How much do the electrons of Fr¹⁹⁺ repel?

The francium ion Fr¹⁹⁺ has 68 electrons and a fixed nucleus, with H = Σᵢ(−½∇ᵢ² − 87/rᵢ) + W (continuum, nonrelativistic, atomic units), where W sums 1/rᵢⱼ over 2278 pairs. Bound ⟨W⟩ and ⟨Σ1/rᵢ⟩ in an exact ground state, of energy E.

Bounds are rounded outwards (lower ones down, upper ones up). The gap and percentages come from the printed numbers.

The Hartree–Fock determinant [Xe] 4f¹⁴ ¹S gives E ≤ −22352. So for any number t, a lower bound L on H + tW gives, in the ground state, t⟨W⟩ ≥ L − E ≥ L + 22352. Smearing the 68 electrons to Gaussians of width s lowers their repulsion, and their difference from a screening charge (charges q shaped like exp(−r²/a²)) has a positive Coulomb energy. Dropping that square gives Onsager's inequality W ≥ Σᵢu(rᵢ) − D, with u(r) = maxₛ[Σq erf(r/√(a² + s²))/r − 1/(√(2π)s)] and D = ΣΣqq′/√(π(a² + a′²)). That leaves independent electrons, whose lowest levels we add up. At t = 0, (q, a) = (3.4, 0.023), (13.2, 0.082), (28.7, 0.24), (22.3, 0.51) gives D ≤ 7635.06 (the unrounded sum of self-energies near 201, 848, 1369, 389 and cross terms near 595, 457, 168, 1685, 643, 1281). At a few radii, with one term for each Gaussian and the smeared electron's self-energy last, adding the terms as rounded:

r | best s | u(r) | screened charge 87 − ru
0.01 | 0.012 | 141 + 179 + 135 + 49 − 33 = 471 | 82.3
0.03 | 0.017 | 98 + 171 + 134 + 49 − 23 = 429 | 74.1
0.1 | 0.036 | 34.0 + 116.9 + 126.3 + 48.6 − 11.1 = 314.7 | 55.5
0.3 | 0.086 | 11.3 + 44.0 + 86.5 + 43.7 − 4.6 = 180.9 | 32.7
1 | 0.35 | 3.40 + 13.20 + 28.68 + 21.80 − 1.14 = 65.94 | 21.1

Lower bounds on the filled levels of −½∇² − 87/r + u are 1s² −3329.45, 2s² −587.78, 2p⁶ −569.71, 3s² −158.14, 3p⁶ −149.08, 3d¹⁰ −131.72, 4s² −50.35, 4p⁶ −46.16, 4d¹⁰ −38.24, 4f¹⁴ −27.34, 5s² −21.32, 5p⁶ −19.61, so E ≥ −15083.80 − 7635.06 ≥ −22719. That gap, 367 or 1.6% of the upper bound's size, gets divided by t, so t can't be small, while a large t distorts the atom.

The ground state's kinetic energy is |E| (virial theorem), so rescaling it gives the sharper 2|E| − t⟨W⟩ ≤ 2√(|E||L|). As |E| − √(|E||L|) grows with |E| here, 22352 may stand for |E|. The table shows both versions.

t | L | ⟨W⟩, plain | ⟨W⟩, rescaled
−1 | −31488 | ≤ 9136 | ≤ 8356
−0.95 | −30976 | ≤ 9078 | ≤ 8340
−0.7 | −28529 | ≤ 8825 | ≤ 8287
−0.5 | −26709 | ≤ 8714 | ≤ 8327
−0.3 | −25014 | ≤ 8874 | ≤ 8624
−0.2 | −24215 | ≤ 9315 | ≤ 9129
−0.1 | −23450 | ≤ 10980 | ≤ 10849
0.07 | −22229 | ≥ 1757 | ≥ 1759
0.15 | −21691 | ≥ 4406 | ≥ 4439
0.2 | −21368 | ≥ 4920 | ≥ 4975
0.3 | −20755 | ≥ 5323 | ≥ 5421
0.5 | −19714 | ≥ 5276 | ≥ 5441
0.7 | −18893 | ≥ 4941 | ≥ 5148

At t = −0.7, with u and D multiplied by 0.3, (q, a) = (2.6, 0.02), (11, 0.065), (34.4, 0.18), (19.8, 0.35) gives 0.3D ≤ 3005.65 (the unrounded sum of self-energies near 40.5, 223, 787, 134 and cross terms near 142, 167, 49.7, 669, 207, 586) and, per electron, the lower bounds 1s² −3624.51, 2s² −818.31, 2p⁶ −811.97, 3s² −326.36, 3p⁶ −322.71, 3d¹⁰ −315.79, 4s² −169.63, 4p⁶ −167.54, 4d¹⁰ −163.62, 4f¹⁴ −158.28, 5s² −103.65, 5p⁶ −102.48, so H + tW ≥ −25523.14 − 3005.65 ≥ −28529. Hence ⟨W⟩ ≤ 2(22352 − √(22352 × 28529))/(−0.7) ≤ 8287.

At t = 0.5, with u and D multiplied by 1.5, (q, a) = (4.6, 0.028), (17.5, 0.11), (26.1, 0.38), (12.3, 1.5) gives 1.5D ≤ 7596.48 (the unrounded sum of self-energies near 452, 1666, 1073, 60.4 and cross terms near 1200, 533, 63.8, 1954, 242, 351) and, per electron, the lower bounds 1s² −3210.00, 2s² −504.79, 2p⁶ −480.04, 3s² −109.12, 3p⁶ −97.88, 3d¹⁰ −76.48, 4s² −20.71, 4p⁶ −16.43, 4d¹⁰ −8.77, 5s² −2.00, 5p⁶ −0.79, 14 at the edge of the continuum −0.01, so H + tW ≥ −12116.72 − 7596.48 ≥ −19714. Hence ⟨W⟩ ≥ 2(22352 − √(22352 × 19714))/0.5 ≥ 5441.

So 5441 ≤ ⟨W⟩ ≤ 8287, around the determinant's 7363. The width is 39% of that value and 7.8 times the energy gap, and rescaling removed 16% of the plain interval. The virial theorem also gives 87⟨Σ1/rᵢ⟩ = ⟨W⟩ + 2|E|, so ⟨Σ1/rᵢ⟩ is between (5441 + 44704)/87 ≥ 576 and (8287 + 45438)/87 ≤ 618. The determinant has 2 × 86.4 + 2 × 20.5 + 6 × 20.5 + 2 × 8.0 + 6 × 8.0 + 10 × 7.9 + 2 × 3.6 + 6 × 3.5 + 10 × 3.4 + 14 × 3.1 + 2 × 1.7 + 6 × 1.6 ≈ 598, subshell by subshell. The ratio of repulsion to nuclear attraction, ⟨W⟩/(⟨W⟩ + 2|E|), lies between 0.106 and 0.157.